Gap of a frustration-free condensate with 5 modes

N bosons with annihilators a, b, c, d, e have the Hamiltonian H/N, where H = B₁†B₁ + 2B₂†B₂ + B₃†B₃ + B₄†B₄ + 2B₅†B₅ + 2B₆†B₆ + B₇†B₇ and
B₁ = ac − b²
B₂ = ad − 2bc
B₃ = ae − bd
B₄ = ae − 2c²
B₅ = bd − 2c²
B₆ = be − cd
B₇ = 2ce − d²
Bound the least nonzero level Δ as N → ∞.

All bounds are rounded outwards (lower ones down, upper ones up). The percentage width comes from the printed bounds.

H is a sum of positive terms hᵢⱼ, one for each pair of particles. On monomials in the creation operators it acts by differentiation, and is an integer matrix. It conserves n(b) + 2n(c) + 3n(d) + 4n(e). Two particles: H = [[1,−2], [−1,2]] on ac,b²; H = [[2,−4], [−4,8]] on ad,bc; H = [[2,−1,−4], [−1,3,−8], [−2,−4,24]] on ae,bd,c²; H = [[2,−2], [−2,2]] on be,cd; H = [[4,−4], [−2,2]] on ce,d²; and H = 0 on any other pair. So a pair term has norm at most 25.692.

Upper bounds. A condensate φ on which every B vanishes has zero energy. Move one boson to an eigenvector of the weighted sum of ∇B∇Bᵀ/|φ|². That state is an eigenstate of H/N up to an error of order 1/√N, so each nonzero eigenvalue x is at least Δ. A search for condensates with low x gave these examples. By amplitudes a:b:c:d:e,
1:0:0:0:0 has [[0,0,0,0,0], [0,0,0,0,0], [0,0,1,0,0], [0,0,0,2,0], [0,0,0,0,2]], x²(x − 1)(x − 2)² = 0, so Δ ≤ 1.
0:0:0:0:1 has [[2,0,0,0,0], [0,2,0,0,0], [0,0,4,0,0], [0,0,0,0,0], [0,0,0,0,0]], x²(x − 2)²(x − 4) = 0, so Δ ≤ 2.
1:2:4:16:32 has [[2576,−784,−636,−32,64], [−784,2960,−1476,−176,112], [−636,−1476,5409,−1992,432], [−32,−176,−1992,1070,−274], [64,112,432,−274,74]]/1301, so Δ ≤ 1.454.
1:1:1:2:2 has [[17,−14,−15,2,4], [−14,32,−18,−2,2], [−15,−18,81,−24,0], [2,−2,−24,23,−11], [4,2,0,−11,8]]/11, x²(121x³ − 1771x² + 7257x − 8730) = 0, so Δ ≤ 2.241.

Lower bounds. H² sums products of pair terms that coincide (≥ 0), share one particle (T) or are disjoint (R ≥ 0). If T + tR ≥ κH for n particles and some fixed t, averaging over the n-subsets of N particles gives T + tR(n − 3)/(N − 3) ≥ κH(N − 2)/(n − 2). For large N the left side is at most H², so Δ ≥ κ/(n − 2). For n = 3, κ is the least generalized eigenvalue away from the zero mode. On the classes of connected states on which H acts, leaving out repeated spectra:
a²c,ab²: H = [[2,−2], [−2,2]], T = [[2,−2], [−2,2]], κ = 1
a²d,abc,b³: H = [[4,−4,0], [−8,9,−6], [0,−1,6]], T = [[8,−12,24], [−24,36,−72], [8,−12,24]], κ(κ − 6) = 0, κ = 0
a²e,abd,ac²,b²c: H = [[4,−1,−4,0], [−2,5,−8,−8], [−4,−4,26,−2], [0,−4,−2,18]], T = [[8,−4,−16,16], [−8,29,−12,−88], [−16,−6,106,−50], [16,−44,−50,194]], 49κ³ − 799κ² + 3050κ − 2916 = 0, κ = 1.473
abe,acd,b²d,bc²: H = [[4,−2,−2,−4], [−2,5,−2,−8], [−1,−1,8,−8], [−2,−4,−8,40]], T = [[9,8,−10,−48], [8,32,48,−256], [−5,24,42,−160], [−24,−128,−160,928]], 51κ³ − 1349κ² + 3060κ + 3200 = 0, κ = −0.7740
ace,ad²,b²e,bcd,c³: H = [[7,−4,−2,−1,−12], [−2,6,0,−4,0], [−1,0,6,−2,0], [−1,−8,−4,13,−24], [−2,0,0,−4,72]], T = [[44,−20,−16,37,−636], [−10,24,20,−34,120], [−8,20,24,−29,60], [37,−68,−58,176,−1392], [−106,40,20,−232,3456]], 135κ⁴ − 8172κ³ + 84432κ² − 241480κ + 121376 = 0, κ = 0.6351
ade,bce,bd²,c²d: H = [[4,−4,−2,−4], [−4,14,−4,−4], [−1,−2,8,−8], [−2,−2,−8,28]], T = [[9,−20,2,0], [−20,116,−24,−104], [1,−12,42,−64], [0,−52,−64,232]], 57κ³ − 1042κ² + 5256κ − 6296 = 0, κ = 1.742
ae²,bde,c²e,cd²: H = [[4,−1,−4,0], [−2,5,−8,−4], [−4,−4,32,−4], [0,−2,−4,6]], T = [[8,−4,−40,20], [−8,17,−60,4], [−40,−30,424,−112], [20,2,−112,32]], 19κ³ − 322κ² + 536κ + 1044 = 0, κ = −1.130
ce²,d²e: H = [[8,−4], [−4,2]], T = [[32,−16], [−16,8]], κ = 4
That proves nothing.
For n = 4, t = 1, κ is the least generalized eigenvalue away from the zero mode. On the worst classes of connected states on which H acts:
a³d,a²bc,ab³: H = [[6,−4,0], [−12,10,−6], [0,−2,6]], T + R = [[24,−24,24], [−72,74,−78], [24,−26,30]], κ² − 9κ + 4 = 0, κ = (9 − √65)/2
a²be,a²cd,ab²d,abc²,b³c: H = [[6,−2,−2,−4,0], [−2,8,−2,−8,0], [−2,−2,10,−8,−12], [−4,−8,−8,42,−6], [0,0,−4,−2,30]], T + R = [[26,16,−18,−64,48], [16,82,38,−296,72], [−18,38,110,−156,−312], [−64,−296,−156,1138,−318], [16,24,−104,−106,702]], 186κ⁴ − 10602κ³ + 175189κ² − 720962κ + 432249 = 0, κ = 0.7201
ae³,bde²,c²e²,cd²e,d⁴: H = [[6,−1,−4,0,0], [−3,7,−8,−4,0], [−6,−4,40,−4,0], [0,−4,−8,10,−24], [0,0,0,−2,12]], T + R = [[24,−8,−80,20,0], [−24,42,−120,−20,96], [−120,−60,976,−160,96], [60,−20,−320,144,−384], [0,8,16,−32,120]], 23κ⁴ − 950κ³ + 10112κ² − 22304κ − 35488 = 0, κ = −1.046
That proves nothing.

Lower bounds on Δ as n grows. Knabe's version uses only the n-particle gap ε and the pair term's norm, and the other columns are κ/(n − 2):
n | largest matrix | gap ε of H ≥ | Knabe (ε − 25.692)/(n − 2) | t = 0 | t = 1 | t = 100 | seconds
3 | 5 | 4 | none | fails (≈ −1.1) | fails (≈ −1.1) | fails (≈ −1.1) | 0.03
4 | 8 | 5 | none | fails (≈ −0.54) | fails (≈ −0.52) | fails (≈ −0.48) | 0.05
5 | 12 | 6 | none | fails (≈ −0.11) | fails (≈ −0.062) | 0.0619 | 0.09
7 | 24 | 7.737 | none | 0.333 | 0.400 | 0.517 | 0.2
10 | 55 | 10 | none | 0.623 | 0.639 | 0.639 | 0.5
15 | 150 | 14.22 | none | 0.741 | 0.741 | 0.741 | 2

So 0.741 ≤ Δ ≤ 1, a width of 26% of the upper bound. A worst state (uncertified) at n = 15, t = 100 has mean composition 87:8:2:3:≈0%, against 100:0:0:0:0% for the best condensate above.